Lower bounds from smaller clusters, for charges (+2, +2, −1, −1, −2) of masses (5, 3, 1, 1, 1)

Five point charges move in continuous three-dimensional space, with H = Σ pᵢ²/2mᵢ + Σᵢ<ⱼ qᵢqⱼ/rᵢⱼ and ħ = 1. Particles 1 to 5 have charges +2, +2, −1, −1, −2 and masses 5, 3, 1, 1, 1. E is the bottom of the spectrum, at zero total momentum, with identical particles symmetric in space. Labels such as 13 name groups of particles. Bound E by splitting H.

Bounds are rounded outwards (lower ones down, upper ones up). Gaps, and percentages of them, come from the printed numbers.

If H is split into pieces, E is at least the sum of their ground energies. An attraction −g/r with kinetic energy νk²/2, where the momentum k is conjugate to the separation, has the ground energy −g²/(2ν). An isolated pair has ν = 1/mᵢ + 1/mⱼ:
attracting pairs | g | ν | energy alone
13, 14 | 2 | 1.2 | −5/3
15 | 4 | 1.2 | −20/3
23, 24 | 2 | 4/3 | −1.5
25 | 4 | 4/3 | −6

Drop the repulsions (12, 34, 35, 45) and divide each particle's kinetic energy equally among its attractions. Rounded down, the pairs get ν₁₃ = ν₁₄ = ν₁₅ = 17/30; ν₂₃ = ν₂₄ = ν₂₅ = 11/18, so E ≥ −½[2 × 4/(17/30) + 16/(17/30) + 2 × 4/(11/18) + 16/(11/18)] ≥ −40.813. Better, particle 1 gives all to 15; 2 gives all to 25; 3 gives 0.5 to 13 and 0.5 to 23; 4 gives 0.5 to 14 and 0.5 to 24; 5 gives 0.57 to 15 and 0.43 to 25. Then ν₁₃ = ν₁₄ = ν₂₃ = ν₂₄ = 0.5; ν₁₅ = 0.77; ν₂₅ = 0.7633, and E ≥ −½[4 × 4/0.5 + 16/0.77 + 16/0.7633] ≥ −36.871.

At zero total momentum p₁ can be eliminated, and any combination Σcₙpₙ with cⱼ − cᵢ = 1 (and c₁ = 0) is conjugate to the separation of i and j. A semidefinite program picks
k₁₃ = 0.189p₂ + p₃ + 0.13p₄ + 0.11p₅, ν₁₃ = 0.689
k₁₄ = 0.189p₂ + 0.13p₃ + p₄ + 0.11p₅, ν₁₄ = 0.689
k₁₅ = 0.425p₂ + 0.248p₃ + 0.248p₄ + p₅, ν₁₅ = 0.921
k₂₃ = −0.236p₂ + 0.764p₃ − 0.055p₄ − 0.074p₅, ν₂₃ = 0.71
k₂₄ = −0.236p₂ − 0.055p₃ + 0.764p₄ − 0.074p₅, ν₂₄ = 0.71
k₂₅ = −0.493p₂ − 0.154p₃ − 0.154p₄ + 0.507p₅, ν₂₅ = 0.981
To three decimals, Σνk² is 0.533p₂² + 1.197p₃² + 1.197p₄² + 1.198p₅² + 0.4p₂·p₃ + 0.4p₂·p₄ + 0.399p₂·p₅ + 0.399p₃·p₄ + 0.4p₃·p₅ + 0.4p₄·p₅, and twice the kinetic energy is 0.533p₂² + 1.2p₃² + 1.2p₄² + 1.2p₅² + 0.4p₂·p₃ + 0.4p₂·p₄ + 0.4p₂·p₅ + 0.4p₃·p₄ + 0.4p₃·p₅ + 0.4p₄·p₅. Unrounded, the latter minus the former is positive semidefinite. So E ≥ −½[2 × 4/0.689 + 16/0.921 + 2 × 4/0.71 + 16/0.981] ≥ −28.281.

A triple can also keep part of a repulsion. Each takes a positive part of the kinetic form, which fixes its three ν (rounded here, with their shares of the isolated values; the rest of each is spent in triples that lack that pair). Its energy is at least inf (hφ)/φ for its Hamiltonian h and any φ > 0 (Barta). Here log φ is a polynomial of 255 terms in compactified distances, and Bernstein expansions verify the infimum. With optimized shares:
134: potential −0.4/r₁₃ − 0.4/r₁₄ + 0.43/r₃₄, with ν₁₃ = 0.1753 (15%), ν₁₄ = 0.1753 (15%), ν₃₄ = 0.1071 (5.4%). Its pair 13 alone would have −0.4564, and the triple is above −0.4667.
135 (and likewise 145): potential −1.08/r₁₃ − 0.74/r₁₅ + 1.04/r₃₅, with ν₁₃ = 0.4298 (36%), ν₁₅ = 0.2070 (17%), ν₃₅ = 0.1249 (6.2%). Its pair 13 alone would have −1.357, and the triple is above −1.3698.
234: potential −0.5/r₂₃ − 0.5/r₂₄ + 0.57/r₃₄, with ν₂₃ = 0.2271 (17%), ν₂₄ = 0.2271 (17%), ν₃₄ = 0.0466 (2.3%). Its pair 23 alone would have −0.5504, and the triple is above −0.5557.
235 (and likewise 245): potential −0.92/r₂₃ − 0.66/r₂₅ + 0.96/r₃₅, with ν₂₃ = 0.4039 (30%), ν₂₅ = 0.2079 (16%), ν₃₅ = 0.0534 (2.7%). Its pair 23 alone would have −1.048, and the triple is above −1.0584.
123 (and likewise 124): potential −0.52/r₁₃ − 0.58/r₂₃ + 0.44/r₁₂, with ν₁₃ = 0.3585 (30%), ν₂₃ = 0.3927 (29%), ν₁₂ = 0.0008 (0.15%). Its pair 23 alone would have −0.4283, and the triple is above −0.5773.
125: potential −2.52/r₁₅ − 2.68/r₂₅ + 3.12/r₁₂, with ν₁₅ = 0.7533 (63%), ν₂₅ = 0.8520 (64%), ν₁₂ = 0.0216 (4.1%). Its pair 15 alone would have −4.215, and the triple is above −4.2431.
So E ≥ −0.4667 − 2 × 1.3698 − 0.5557 − 2 × 1.0584 − 2 × 0.5773 − 4.2431 ≥ −11.277.

From above, 300 correlated Gaussians give E ≤ −9.201, in ball arithmetic. Relative to that energy:
pieces | E ≥ | gap | seconds
pairs, equal shares | −40.813 | 344% | –
pairs, tuned shares | −36.871 | 301% | –
pairs, mixed momenta | −28.281 | 207% | 0.04
triples | −11.277 | 23% | 150
Thus −11.277 ≤ E ≤ −9.201, from the row for triples. Triples close 89% of the gap that pairs leave.

The rest is uncertified. The triples' own trial energies add up to −11.169, so up to about 5.2% of their gap comes from bounding them, and the rest from the splitting. With the repulsions dropped, the best triples would give about −27.1. In the Gaussian state the repulsion is 4.96 (12), 0.774 (34) and 3.90 (35, 45), or 50% of the pairs' gap of 19.080. Each triple's mean in that state exceeds its bound. The last column is the loss, relative to |E|, of the best splitting without that triple and its copies.
triple | mean | excess, over all copies | loss without it
134 | −0.3142 | 0.1525 | 1.3%
135 (×2) | −1.1101 | 0.5194 | 16%
234 | −0.3964 | 0.1593 | 2.5%
235 (×2) | −0.7440 | 0.6288 | 14%
123 (×2) | −0.3919 | 0.3708 | 11%
125 | −3.9990 | 0.2441 | 64%

The relaxations' optimal ⟨1/r⟩, beside the Gaussian state's:
pairs | coupling | pairs' optimum | triples' optimum | Gaussians
12 | +4 | dropped | 0.91 | 1.24
13, 14 | −2 | 2.90 | 1.4 | 1.15
15 | −4 | 4.34 | 2.3 | 2.69
23, 24 | −2 | 2.82 | 1.4 | 1.20
25 | −4 | 4.08 | 2.0 | 1.97
34 | +1 | dropped | 0.48 | 0.774
35, 45 | +2 | dropped | 0.52 | 0.974